Ising model on the strained honeycomb lattice, with J₁, J₂, J₃, W and h

The infinite strained honeycomb lattice has sites (0,0), (0,2), repeated with periods (1,3) and (−1,3), with metric R² = 4x² + y². Each site has a spin σ = ±1, and H = Σ J σᵢσⱼ + Σ W σᵢσⱼσₖ − Σ h σᵢ, counting each pair once, with couplings labelled by symmetry class. W acts on every image of the triangle (1,−1), (0,0), (0,2) (2 per site).

class | R² | example | pairs per site
1 | 4 | (0,0) to (0,2) | 1/2
2 | 5 | (1,−1) to (0,0) | 1
3 | 13 | (0,0) to (1,3) | 2

Bound the ground-state energy per site, E₀, for (J₁, J₂, J₃, W, h) = (−5, −4, 2, 3, 1), (6, 2, 4, 2, 5) and (3, −3, 1, −1, 6).

With spatial averages M = ⟨σ⟩, C = ⟨σᵢσⱼ⟩ and T = ⟨σᵢσⱼσₖ⟩, the energy per site is E = (1/2)J₁C₁ + J₂C₂ + 2J₃C₃ + 2WT − hM. An inequality that holds in every state of a small cluster can be averaged over all the cluster's symmetry images. That makes it a linear constraint on these moments in any configuration, periodic or not. Below, a, b, c, … are the values on a cluster's sites, in order, and brackets give the classes of their pairs. Each step adds a constraint that the last optimum violates, and minimizes E again. The steps were picked from a wider search, with the final certificate known.

For (−5, −4, 2, 3, 1), E = −M − (5/2)C₁ − 4C₂ + 4C₃ + 6T. Term by term, E ≥ −35/2 at the moments (M, C₁, C₂, C₃, T) = (1, 1, 1, −1, −1).
On the pair a (0,0), b (1,3) [in class 3], L₁ = ⟨(1−a)(1−b)⟩ = 1 − 2M + C₃ ≥ 0. It was −2 at the last optimum; now linear programming gives E ≥ −33/2 at (0, 1, 1, −1, −1).
On the triangle a (1,−1), b (0,0), c (0,2) [bc in class 1; ab in 2; ac in 3], ⟨(a−b+c)²⟩ = 3 − 2C₁ − 2C₂ + 2C₃ ≥ 1, as the sum is odd, so L₂ = 1 − C₁ − C₂ + C₃ ≥ 0. It was −2; now E ≥ −23/2 at (0, −1, 1, −1, −1).
On (1,−1), (0,0), (0,2) [bc in 1; ab in 2; ac in 3; abc in T], L₃ = ⟨(1−a)(1+b)(1−c)⟩ = 1 − M − C₁ − C₂ + C₃ + T ≥ 0. It was −1; now E ≥ −21/2 at (−1, −1, 1, −1, −1).
On (0,0), (0,2) [in class 1], L₄ = ⟨(1+a)(1+b)⟩ = 1 + 2M + C₁ ≥ 0. It was −2; now E ≥ −15/2 at (0, −1, 1, 0, −1).
The certificate is E + 15/2 = 4L₃ + (3/2)L₄ + 2(1 + T), in which no term is negative. From above, a search of periodic cells suggests σ = −1 everywhere. Per cell 0 of 1, 0 of 2 and 0 of 4 pairs are antiparallel, and the moments are (−1, 1, 1, 1, −1), so E₀ = −15/2.
Relative to the ordering energy (a uniformly random configuration’s energy minus this one’s), 15/2, the gap went 133%, 120%, 53%, 40%, 0, and dropping one constraint reopens it to 53% (L₃) or 40% (L₄).

For (6, 2, 4, 2, 5), E = −5M + 3C₁ + 2C₂ + 8C₃ + 4T. With L₁ to L₄, E ≥ −17 at (0, −1, −1, −1, −1).
On the sites of L₂, (a+b+c)² ≥ 1 gives L₅ = 1 + C₁ + C₂ + C₃ ≥ 0. It was −2; now E ≥ −32/3 at (1/3, −1, 1/3, −1/3, −1).
On the sites of L₄, L₆ = ⟨(1−a)(1−b)⟩ = 1 − 2M + C₁ ≥ 0. It was −2/3; now E ≥ −10 at (1/3, −1/3, −1/3, −1/3, −1).
The certificate is E + 10 = 3L₃ + 5L₅ + L₆ + (1 + T). Take σ = −1 only where y ≡ 0, 5 mod 9 (6-site cell). Per cell 2 of 3, 4 of 6 and 8 of 12 pairs are antiparallel, which matches the optimum, so E₀ = −10.
Relative to the ordering energy, 10, the gap went 70%, 6.7%, 0, and dropping one constraint reopens it to 30% (L₃), 70% (L₅) or 6.7% (L₆). For general couplings the multipliers are (5J₂ + 2h − 2J₁ − 2J₃)/3 on L₁, (J₁ − 4J₂ + 4J₃ − h)/3 on L₃, (J₁ − J₂ + 4J₃ − h)/3 on L₅, (J₁ − 2J₂)/2 on L₆ and (4J₂ + 6W + h − J₁ − 4J₃)/3 on (1 + T). Varying W alone, the proof holds for W ≥ 3/2. Below 3/2 the structure is beaten by σ = −1 only where y ≡ 0, 5 mod 6 (4-site cell), with moments (0, −1, 1, −1, 0).

For (3, −3, 1, −1, 6), E = −6M + (3/2)C₁ − 3C₂ + 2C₃ − 2T. With L₁ to L₆, E ≥ −17/2 at (0, −1, 1, −1, 1).
On the sites of L₃, L₇ = ⟨(1+a)(1−b)(1+c)⟩ = 1 + M − C₁ − C₂ + C₃ − T ≥ 0. It was −1; now E ≥ −15/2 at (1, 1, 1, 1, 1).
The certificate is E + 15/2 = L₁ + (5/2)L₆ + L₇ + 2(1 − C₂) + (1 − T). Take σ = +1 everywhere. Per cell 0 of 1, 0 of 2 and 0 of 4 pairs are antiparallel, which matches the optimum, so E₀ = −15/2.
Relative to the ordering energy, 15/2, the gap went 13%, 0, and dropping one constraint reopens it to 40% (L₆) or 13% (L₇). Dropping just L₁ costs nothing. As C₁ = 1 − 2L₁ + 3L₆ + 2L₇ − 2(1 − C₂) − 2(1 − T), and C₁ ≤ 1 always, any configuration within ε of E₀ has 1 − 2ε ≤ C₁ ≤ 1.

The searches whose results were kept took 0.02 s, with candidate clusters and inequalities already listed.